A one-dimensional cluster A₂B₂C with contact forces

The real line holds two bosons A of mass 1, two bosons B of mass 4 and a fixed centre C. H = Σpᵢ²/2mᵢ + Σgᵢⱼδ(xᵢ − xⱼ) over ten pairs (ħ = 1), where g(AA) = −2, g(AB) = −1, g(AC) = −1, g(BB) = −4 and g(BC) = −1. Is A₂B₂C stable, and where is the bottom E of its spectrum?

Decimal bounds, including those on the margin of stability, are rounded outwards (lower ones down, upper ones up). Percentages come from the printed bounds.

A pair of reduced mass μ has the cusp exp(−κ|x|), with κ = −μg: κ(AA) = 2 × 1/2 = 1, κ(AB) = 1 × 4/5 = 4/5, κ(AC) = 1 × 1 = 1, κ(BB) = 4 × 2 = 8 and κ(BC) = 1 × 4 = 4. So A₂ is bound at −½ × 1 × 2 = −1, AB is bound at −½ × 4/5 × 1 = −2/5, AC is bound at −½ × 1 × 1 = −1/2, B₂ is bound at −½ × 8 × 4 = −16 and BC is bound at −½ × 4 × 1 = −2.

Share each particle's kinetic energy equally among its attractive pairs (four for A, four for B), which then have reduced masses μ(AA) = 2, μ(AB) = 16/5, μ(AC) = 4, μ(BB) = 8 and μ(BC) = 16. That gives E ≥ −Σμg²/2 = −472/5 = −94.4000.

Barta: E is at least the least Hψ/ψ of any positive ψ. The product ψ of the ten cusps cancels every δ, and decays in each gap at the rate a = Σκ of the pairs spanning it. With vᵢ = −∂ᵢ ln ψ/mᵢ, the 16 orderings up to reflection have
ordering | a | v | Hψ/ψ = −Σ½mv² | probability
AABBC | 18/5, 26/5, 78/5, 10 | −18/5, −8/5, −13/5, 7/5, 0 | −126/5 | 0.1429
AABCB | 18/5, 26/5, 78/5, 68/5 | −18/5, −8/5, −13/5, 0, 17/5 | −222/5 | 0.1051
AACBB | 18/5, 26/5, 56/5, 68/5 | −18/5, −8/5, 0, −3/5, 17/5 | −158/5 | 0.1464
ABABC | 18/5, 78/5, 78/5, 10 | −18/5, −3, 0, 7/5, 0 | −142/5 | 0.0476
ABACB | 18/5, 78/5, 78/5, 68/5 | −18/5, −3, 0, 0, 17/5 | −238/5 | 0.0350
ABBAC | 18/5, 78/5, 58/5, 10 | −18/5, −3, 1, 8/5, 0 | −694/25 | 0.0641
ABBCA | 18/5, 78/5, 58/5, 18/5 | −18/5, −3, 1, 0, 18/5 | −824/25 | 0.1779
ABCAB | 18/5, 78/5, 78/5, 68/5 | −18/5, −3, 0, 2, 17/5 | −248/5 | 0.0350
ABCBA | 18/5, 78/5, 78/5, 18/5 | −18/5, −3, 0, 3, 18/5 | −1224/25 | 0.0662
ACABB | 18/5, 58/5, 56/5, 68/5 | −18/5, 0, 2/5, −3/5, 17/5 | −152/5 | 0.0656
ACBAB | 18/5, 58/5, 78/5, 68/5 | −18/5, 0, −1, 2, 17/5 | −168/5 | 0.0471
BAABC | 68/5, 78/5, 78/5, 10 | −17/5, −2, 0, 7/5, 0 | −726/25 | 0.0126
BAACB | 68/5, 78/5, 78/5, 68/5 | −17/5, −2, 0, 0, 17/5 | −1206/25 | 0.0093
BABAC | 68/5, 78/5, 58/5, 10 | −17/5, −2, 1, 8/5, 0 | −142/5 | 0.0170
BACAB | 68/5, 78/5, 78/5, 68/5 | −17/5, −2, 0, 2, 17/5 | −1256/25 | 0.0046
BBAAC | 68/5, 56/5, 58/5, 10 | −17/5, 3/5, −2/5, 8/5, 0 | −126/5 | 0.0236
The least value, in BACAB, proves E ≥ −1256/25 = −50.2400. The probabilities go as 1/Πa, halved for ABCBA and BACAB with no separate mirror image, and averaging with their unrounded values gives E ≤ −34.2318.

The v need not be a gradient. Squaring ∂ᵢ + mᵢvᵢ proves E ≥ −max Σ½mv² whenever the separation speeds of two neighbours, before and after their exchange, add up to at least −2g: 4 for AA, 2 for AB, 2 for AC, 8 for BB and 2 for BC. The centre C keeps v = 0. The optimum rounds to this, with v reversed and negated in mirror images.
ordering | v | Σ½mv²
AABBC | −4.5, −2.5, −3.26, 0.74, 0 | 35.6004
AABCB | −3.96, −1.96, −2.33, 0, 2.74 | 35.6346
AACBB | −3.75, −1.75, 0, −0.33, 3.67 | 35.7181
ABABC | −4.22, −3.58, −0.82, 0.58, 0 | 35.546
ABACB | −3.7, −2.79, −0.42, 0, 2.58 | 35.8142
ABBAC | −4.12, −3.64, 0.36, 0.96, 0 | 35.7064
ABBCA | −3.68, −3.46, 0.54, 0, 2.96 | 35.6784
ABCAB | −3.33, −2.34, 0, 1.58, 2.99 | 35.62405
ABCBA | −3.13, −2.54, 0, 2.54, 3.13 | 35.6033
ACABB | −3.14, 0, 0.25, −0.08, 3.92 | 35.70665
ACBAB | −3.16, 0, −0.34, 1.99, 3.77 | 35.62985
BAABC | −3.98, −2.62, −0.62, 0.45, 0 | 35.7102
BAACB | −3.26, −2.17, −0.17, 0, 2.45 | 35.6291
BABAC | −3.99, −2.47, 0.23, 1.16, 0 | 35.66925
BACAB | −2.84, −1.83, 0, 1.83, 2.84 | 35.6113
BBAAC | −4.16, −0.16, −0.86, 1.14, 0 | 35.682
In ABBCA, for instance, AB has 0.22 + 1.78 = 2 with BABCA, BB has 2 × 4 = 8, BC has −0.54 + 2.54 = 2 with ABCBA and CA has 2.96 − 0.96 = 2 with ABBAC. Hence E ≥ −35.8142.

For an upper bound, let the rate in a gap depend freely on the two groups that it separates: a = 3.5 for A–AB₂C, 13.6 for B–A₂BC, 13.1 for C–A₂B₂, 5.5 for A₂–B₂C, 15.7 for AB–ABC, 13.8 for AC–AB₂, 13.1 for B₂–A₂C and 16.4 for BC–A₂B.
ordering | probability, rounded to sum to 1 | v | Σ½mv² | contacts Σga
AABBC | 0.1218 | −3.5, −2, −2.725, 0.825, 0 | 24.34 | −7 − 5.5 − 65.6 − 13.1 = −91.2
AABCB | 0.1174 | −3.5, −2, −2.725, 0, 3.4 | 46.10 | −7 − 5.5 − 16.4 − 13.6 = −42.5
AACBB | 0.1469 | −3.5, −2, 0, −0.125, 3.4 | 31.28 | −7 − 5.5 − 13.1 − 54.4 = −80
ABABC | 0.0427 | −3.5, −3.05, −0.7, 0.825, 0 | 26.34 | −3.5 − 15.7 − 16.4 − 13.1 = −48.7
ABACB | 0.0411 | −3.5, −3.05, −0.7, 0, 3.4 | 48.10 | −3.5 − 15.7 − 16.4 − 13.6 = −49.2
ABBAC | 0.0507 | −3.5, −3.05, 0.475, 0.7, 0 | 25.43 | −3.5 − 62.8 − 13.8 − 13.1 = −93.2
ABBCA | 0.1898 | −3.5, −3.05, 0.475, 0, 3.5 | 31.31 | −3.5 − 62.8 − 13.8 − 3.5 = −83.6
ABCAB | 0.0429 | −3.5, −3.05, 0, 2.1, 3.4 | 50.06 | −3.5 − 15.7 − 15.7 − 13.6 = −48.5
ABCBA | 0.0834 | −3.5, −3.05, 0, 3.05, 3.5 | 49.46 | −3.5 − 15.7 − 15.7 − 3.5 = −38.4
ACABB | 0.0586 | −3.5, 0, 0.7, −0.125, 3.4 | 29.52 | −3.5 − 13.8 − 13.1 − 54.4 = −84.8
ACBAB | 0.0489 | −3.5, 0, −0.475, 2.1, 3.4 | 31.90 | −3.5 − 13.8 − 15.7 − 13.6 = −46.6
BAABC | 0.0110 | −3.4, −2.1, −0.7, 0.825, 0 | 26.93 | −13.6 − 31.4 − 16.4 − 13.1 = −74.5
BAACB | 0.0106 | −3.4, −2.1, −0.7, 0, 3.4 | 48.69 | −13.6 − 31.4 − 16.4 − 13.6 = −75
BABAC | 0.0131 | −3.4, −2.1, 0.475, 0.7, 0 | 26.02 | −13.6 − 15.7 − 13.8 − 13.1 = −56.2
BACAB | 0.0055 | −3.4, −2.1, 0, 2.1, 3.4 | 50.65 | −13.6 − 15.7 − 15.7 − 13.6 = −58.6
BBAAC | 0.0156 | −3.4, 0.125, −0.7, 0.7, 0 | 23.64 | −54.4 − 13.1 − 27.6 − 13.1 = −108.2
The unrounded entries give E ≤ −34.7731, and sums of 3, 8 and 24 such functions, with identical particles told apart and then symmetrized, give −34.9005, −35.0509 and −35.2080 (3.0 s).

Against E ≤ −35.2080, relative gaps are 168% for shared kinetic energy, 43% for Barta and 1.3% for the unrounded v, whose bound is −35.6625 (40 ms). Uncertified, the optimum's multipliers (and the trial state) give probability 0.195 (0.192) to ABBCA, 0.150 (0.148) to AACBB and 0.131 (0.124) to AABCB, the trial state's three likeliest orderings, while ⟨δ⟩ is 2.01 (1.98) for AA, 2.60 (2.57) for AB, 2.74 (2.73) for AC, 8.93 (8.85) for BB and 7.84 (7.61) for BC.

The same bound on the fragments gives thresholds of at least −28.6734 for A + AB₂C, at least −26.0000 for A₂ + B₂C, at least −21.6410 for C + A₂B₂, at least −18.7778 for B₂ + A₂C, at least −18.1077 for AC + AB₂, at least −7.7484 for B + A₂BC, at least −4.4020 for BC + A₂B and at least −4.0358 for AB + ABC. So A₂B₂C is stable, by at least 6.5346, or about 19% of |E|.